Josephson array at offset charge 1/2 on the square lattice with diagonals: moment bootstrap

On the infinite square lattice with diagonals (both diagonals of every square are bonds), each site has a phase θ and an integer charge n = −i∂/∂θ. A site has 4 side bonds and 4 diagonal bonds. With ν = n − 1/2 and θ_ij = θ_i − θ_j,
H = ½ Σ ν_i² − 0.1 Σ_side cos θ_ij − 0.2 Σ_diagonal cos θ_ij.
Bound the ground-state energy per site, e.

Bounds and proved ranges are rounded outwards (lower ends down, upper ends up). Gaps come from the rounded bounds.

A first lower bound is an uncertainty relation. Let C + iS = 0.1 Σ_side exp i(θ − θ_j) + 0.2 Σ_diagonal exp i(θ − θ_j) around a site, so that C² + S² ≤ 1.44. For A = ν − i(1/2)S, A†A ≥ 0 reads ν² ≥ ½C − ¼S². A site's energy is at least ½ν² − ½C ≥ (1/8)C² − ¼C − 0.18, so e ≥ −0.305. Using instead ν² ≥ 1/4 and C ≤ 1.2 gives −0.475.

Trial states give the upper bounds −0.1161 from a mean-field product with ⟨n⟩ = 0.50 and |⟨exp iθ⟩| = 0.72; −0.1187 from a product of clusters of 4 and 2 sites.

The bootstrap works with the moments of a large periodic lattice's ground state, which stays a ground state when averaged over the space group, complex conjugation, the global phase and (θ, ν) → (−θ, −ν). Let 1 be a neighbour of site 0 across a side bond and 2 be a neighbour across a diagonal bond, with a prime for another such neighbour, and average over the choices. Products are Weyl-ordered. Then
e = ½⟨ν²⟩ − 0.2⟨cos(θ₀ − θ₁)⟩ − 0.4⟨cos(θ₀ − θ₂)⟩.
Minimizing this under constraints that the ground state obeys gives a lower bound. For any operators O, the matrix ⟨O†O′⟩ is positive (positivity), and ⟨[H, O]⟩ = 0 (stationarity). As no O can lower the energy, the matrix G(O, O′) = ½⟨O†[H, O′] + O′†[H, O]⟩ is positive too (stability). For example,
⟨[H, ν₀ exp i(θ₀ − θ₁)]⟩ = −0.05 − 0.15⟨cos(θ₁ − θ₁′)⟩ − 0.4⟨cos(θ₁ − θ₂)⟩ − ⟨ν₀ν₁ cos(θ₀ − θ₁)⟩ + ⟨ν₀² cos(θ₀ − θ₁)⟩ + 0.05⟨cos(2θ₀ − 2θ₁)⟩ + 0.15⟨cos(2θ₀ − θ₁ − θ₁′)⟩ + 0.4⟨cos(2θ₀ − θ₁ − θ₂)⟩ = 0
⟨[H, ν₀ exp i(θ₀ − θ₂)]⟩ = −0.1 − 0.2⟨cos(θ₁ − θ₂)⟩ − 0.3⟨cos(θ₂ − θ₂′)⟩ − ⟨ν₀ν₂ cos(θ₀ − θ₂)⟩ + ⟨ν₀² cos(θ₀ − θ₂)⟩ + 0.1⟨cos(2θ₀ − 2θ₂)⟩ + 0.2⟨cos(2θ₀ − θ₁ − θ₂)⟩ + 0.3⟨cos(2θ₀ − θ₂ − θ₂′)⟩ = 0
G(ν, ν) = 0.2⟨cos(θ₀ − θ₁)⟩ + 0.4⟨cos(θ₀ − θ₂)⟩
G(exp(iθ), exp(iθ)) = 1/2
G(ν exp(iθ), ν exp(iθ)) = 1/8 + (3/2)⟨ν²⟩ + 0.2⟨cos(θ₀ − θ₁)⟩ + 0.4⟨cos(θ₀ − θ₂)⟩
G(exp(iθ), ν exp(iθ)) = 1/4 + ⟨ν²⟩

The first rung is positivity for the operators 1, ν₀, and ν_j and exp ±iθ_0j for the 8 neighbours j of site 0. Later rungs add stationarity and stability, which grow with the moments in use, and these groups of operators (not counting any that the first rung has):
phases (25 operators): exp iθ within two steps
doubles (16 operators): exp 2iθ_ij on bonds at site 0
kicks (50 operators): exp iθ_i times 1, ν_i, ν_j or exp iθ_ij on the same bonds
currents (32 operators): ν_i exp ±iθ_ij there
integers: ⟨O†N(N − 1)O′⟩ is positive for phase factors O, as N = n₀ or n₀ + n_j is a whole number
Each dual certificate is checked in interval arithmetic. Its residual is controlled by a priori bounds from ⟨ν²⟩ ≤ 1.5, which holds because e is at most the energy of n = 0.

Each row keeps the earlier constraints. Where there was a choice, the first column shows the gap that each candidate would leave, and the best was taken. Gaps to −0.1187 are relative to the best trial state's gain over the state n = 0, which is 1/8 + 0.1187 = 0.2437.
gap if added | added | moments | largest matrix | e ≥ | gap | seconds (other candidates excluded)
– | first rung | 19 | 26 | −0.2211 | 42% | 0.02
phases 42%, doubles 30%, kicks 21%, currents 22%, integers 42%, stationarity 42%, stability 42% | kicks | 68 | 50 | −0.1710 | 21% | 0.05
phases 21%, doubles 21%, currents 21%, integers 21%, stationarity 21%, stability 21% | phases | 98 | 66 | −0.1689 | 21% | 0.08
doubles 21%, currents 21%, integers 20%, stationarity 20%, stability 20% | stationarity | 98 | 66 | −0.1679 | 20% | 0.08
doubles 20%, currents 19%, integers 20%, stability 20% | currents | 122 | 66 | −0.1659 | 19% | 0.1
doubles 18%, integers 16%, stability 16% | integers | 236 | 66 | −0.1565 | 16% | 0.2
doubles 15%, stability 14% | stability | 679 | 66 | −0.1535 | 14% | 2
– | doubles | 819 | 74 | −0.1522 | 14% | 3
The last rung has 87 stationarity equations. Its gap is 17% without currents, 16% without integers, 15% without stability, 15% without stationarity and still 14% without any one of kicks, phases or doubles.

Some optimal moments of the first and last rungs follow. They are uncertified, and quantities at an optimum use their unrounded values. Extremizing a moment on the last rung, with the energy held below the best trial state's, proves a range for it. A dash marks a first-rung moment that isn't in e.
moment | first rung | last rung | proved range
⟨ν²⟩ | 0.25 | 0.38 | 0.31 to 0.51
⟨cos(θ₀ − θ₁)⟩ | 0.55 | 0.56 | 0.33 to 0.62
⟨cos(θ₀ − θ₂)⟩ | 0.59 | 0.57 | 0.45 to 0.63
⟨ν₀ν₁⟩ | – | −0.03 | −0.12 to 0.07
⟨cos(2θ₀ − 2θ₁)⟩ | – | 0.09 | −0.02 to 0.18
At the last optimum, G(exp(iθ), ν exp(iθ))² ≤ G(exp(iθ), exp(iθ)) G(ν exp(iθ), ν exp(iθ)) reads 0.625² ≤ 0.500 × 1.03. In all, −0.1522 ≤ e ≤ −0.1187. Fitted to the last rung's moments, the operator A ≈ ν₀ − 0.15i Σ_side sin θ_0j − 0.19i Σ_diagonal sin θ_0j + 0.032i Σ_side sin 2θ_0j + 0.014i Σ_diagonal sin 2θ_0j has ⟨A†A⟩ = 0.012 before rounding, against 0.38 for its first term alone, so its square is a nearly tight constraint.

With kicks, phases, stationarity, currents and integers added, at other Josephson couplings:
factor | e ≥ | trial state's e | ⟨ν²⟩
1/4 | 0.0720 | 0.0809 | 0.249 to 0.301
1/2 | 0.005 | 0.025 | 0.25 to 0.37
2 | −0.540 | −0.495 | 0.50 to 0.76
4 | −1.427 | −1.361 | 0.81 to 1.14